24 spin-polarized electrons on Haldane's sphere at 2l = 29 with softened Coulomb repulsion

N = 24 spin-polarized electrons share the 30 orbitals of one Landau level on a sphere, a finite shell with l = 29/2. That is one flux quantum below the value 2l = (5/4) N of the conjugate Laughlin ν = 4/5 state. With n_m the number of pairs of angular momentum 2l − m (m odd), and Haldane's pseudopotentials V_m as coefficients,
H = 0.3187 n₁ + 0.2482 n₃ + 0.2111 n₅ + 0.1881 n₇ + 0.1724 n₉ + 0.1611 n₁₁ + 0.1526 n₁₃ + 0.1461 n₁₅ + 0.1411 n₁₇ + 0.1372 n₁₉ + 0.1342 n₂₁ + 0.132 n₂₃ + 0.1304 n₂₅ + 0.1294 n₂₇ + 0.129 n₂₉.
These are the rounded values for 1/√(r² + 4) (in units of e²/εℓ) in the n = 0 Landau level, with r the chord in magnetic lengths ℓ and radius √(29/2). There is no neutralizing background. Bound the ground-state energy E.

Bounds are rounded outwards (lower ones down, upper ones up), and the certificate's constant down. Gaps come from the printed numbers, and the shares of the excess are rounded to sum to 100%.

The 15 numbers n_m ≥ 0 sum to 276. Spread evenly over the pair states they give 53.7955, the mean energy of all 593,775 states. The occupations 011111111111100001111111111110 of the L_z orbitals give E ≤ 53.5019. An unrestricted determinant (0.3 s) gives E ≤ 53.4358. The best vector in 11,963 occupation states (8 s) gives E ≤ 53.4068. Gaps to the best upper bound are given as shares of the 0.3887 gained below that mean.

Minimizing ⟨H⟩ over mean n_m, under conditions that every state obeys, bounds E from below. The rank-k density multipole has the square G_k = 24 + 2 Σ R_k(m) n_m ≥ 0, where the 6j symbol in R_k(m) = 30(−1)^m{29/2 29/2 29−m; 29/2 29/2 k} makes it a polynomial in x = (29 − m)(30 − m)/449.5 − 1: R₁ = x, R₂ = (2697 x² + 6 x − 899)/1792. The six holes form h_m = n_m − (3/5) w_m ≥ 0 pairs in a channel of w_m states, so n₁ ≥ 171/5, n₃ ≥ 159/5, n₅ ≥ 147/5 and so on.
With G₁ alone, the minimum 48.0840 has n₇ ≈ 31.95 and n₉ ≈ 244.05, where R₁ ≈ 0.126, −0.066 and G₁ = 0. Dually, with rounded multipliers, every V_m ≥ 0.1777 + 0.0821 R₁, and Σ R_k n_m ≥ −12, so E ≥ 276·0.1777 − 12·0.0821 ≥ 48.0600.
With G₁ and G₂ alone, the minimum 51.1381 has n₅ ≈ 139.25, n₇ ≈ 69.40 and n₂₉ ≈ 67.35, where R₂ ≈ −0.332, −0.477, 1.000 and G₁ = G₂ = 0. Dually, again with rounded multipliers, every V_m ≥ 0.1904 + 0.0901 R₁ + 0.0286 R₂, so E ≥ 276·0.1904 − 12·0.1187 ≥ 51.1260.
With G₁, …, G₃ alone, the minimum 52.6200 has n₃ ≈ 92.51, n₅ ≈ 49.99, n₁₅ ≈ 53.75 and n₁₇ ≈ 79.74, where R₃ ≈ −0.400, −0.415, 0.425, 0.288 and G₁ = G₂ = G₃ = 0.
With G₁, …, G₄ alone, the minimum 53.0540 has n₁ ≈ 10.87, n₃ ≈ 98.58, n₁₁ ≈ 45.90, n₁₃ ≈ 91.69 and n₂₉ ≈ 28.95, where R₄ ≈ −0.194, −0.391, 0.185, −0.096, 1.000 and G₁ = G₂ = G₃ = G₄ = 0.
Each row gives the bound, and the multipole that its minimum violates most, both from unrounded n_m.
conditions | E ≥ | gap | worst multipole | time
G_k, k ≤ 1 | 48.0840 | 1369% | G₂ = −248 | <1 ms
G_k, k ≤ 2 | 51.1381 | 584% | G₃ = −253 | 1 ms
G_k, k ≤ 3 | 52.6200 | 202% | G₄ = −154 | 2 ms
G_k, k ≤ 4 | 53.0540 | 91% | G₅ = −146 | 3 ms
G_k, k ≤ 5 | 53.2347 | 44% | G₆ = −62 | 4 ms
G_k, k ≤ 6 | 53.2584 | 38% | G₁₅ = −54 | 5 ms
G_k, k ≤ 8 | 53.2591 | 38% | G₂₀ = −55 | 6 ms
G_k, k ≤ 10 | 53.2607 | 38% | G₁₁ = −70 | 8 ms
G_k, k ≤ 12 | 53.2682 | 36% | G₂₁ = −36 | 9 ms
G_k, k ≤ 16 | 53.2760 | 34% | G₂₁ = −5.0 | 20 ms
G_k, k ≤ 20 | 53.2762 | 34% | G₂₈ = −3.1 | 20 ms
G_k, k ≤ 28 | 53.2767 | 33% | all ≥ 0 | 40 ms
all G_k, holes | 53.3898 | 4.4% | all ≥ 0 | 30 ms
Onsager's choice, subtracting the potential's own multipole expansion, gives 53.2307 (gap 45%).

A rounded certificate for the full linear program subtracts
0.040045 G₁ + 0.010541 G₂ + 0.000058 G₁₉ + 0.055872 h₁ + 0.015612 h₃ + 0.003161 h₅ + 0.00088 h₁₁ + 0.001777 h₁₃ + 0.002243 h₁₅ + 0.002374 h₁₇ + 0.002086 h₁₉ + 0.001608 h₂₁ + 0.001023 h₂₃ + 0.000512 h₂₅
from H, leaving the constant 1.4675496 and pair energies ≥ 0.1881233. So E ≥ 276·0.1881233 + 1.4675496 ≥ 53.3895. The best trial state's excess of 0.0173 over that sits, by unrounded values, in G₂ (30%), h₅ (28%), h₁₁ (10%), h₁₃ (8%), h₁₅ (4%) and h₂₃ (4%), with the other 16% in smaller terms. The unrounded certificate, which isn't printed, proves the stronger 53.3898.

For cubic O, O†O + OO† has no three-body part, so it constrains the n_m too. Its positivity for O = a†a†a† (T1: 39 blocks up to 5×5, 0.1 s) leaves the bound as it is. Adding O = a†a†a (T2: 43 blocks up to 15×15, 0.4 s) gives 53.4007 (gap 1.6%). In all, 53.4007 ≤ E ≤ 53.4068, with the lower bound from the run with T2, whose own certificate isn't printed.

The mean n_m for m ≤ 19 at each optimum, and the structure factor from all the unrounded n_m (uncertified):
m | x | spread evenly | linear program | + T1, T2 | best trial
1 | 0.81 | 36.17 | 34.20 | 34.20 | 34.20
3 | 0.56 | 33.63 | 31.80 | 31.80 | 31.83
5 | 0.33 | 31.09 | 29.40 | 29.98 | 30.89
7 | 0.13 | 28.55 | 30.81 | 32.55 | 30.84
9 | −0.07 | 26.01 | 32.82 | 27.67 | 28.10
11 | −0.24 | 23.48 | 22.20 | 24.06 | 24.12
13 | −0.39 | 20.94 | 19.80 | 20.52 | 20.62
15 | −0.53 | 18.40 | 17.40 | 17.46 | 17.72
17 | −0.65 | 15.86 | 15.00 | 15.08 | 15.16
19 | −0.76 | 13.32 | 12.60 | 12.60 | 12.79
G_k/24 for k = 1, …, 12, linear program: 0, 0, 0.02, 0.83, 0.03, 0.19, 0.04, 0.64, 0.11, 0.26, 0.07, 0.48.
+ T1, T2: 0.00, 0.01, 0.08, 0.63, 0.21, 0.15, 0.18, 0.31, 0.33, 0.25, 0.19, 0.20.
Best trial: 0.00, 0.02, 0.11, 0.57, 0.19, 0.20, 0.20, 0.30, 0.26, 0.25, 0.24, 0.25.

Adding ⟨H⟩ ≤ 53.4068 and extremizing each quantity proves that every ground state has 34.20 ≤ ⟨n₁⟩ ≤ 34.34, 31.80 ≤ ⟨n₃⟩ ≤ 32.32, 9.77 ≤ ⟨G₄⟩ ≤ 16.67 and G₁ ≤ 0.139. As L(L + 1) = 224.75 G₁, its angular momentum is L ≤ 5, out of a possible 72.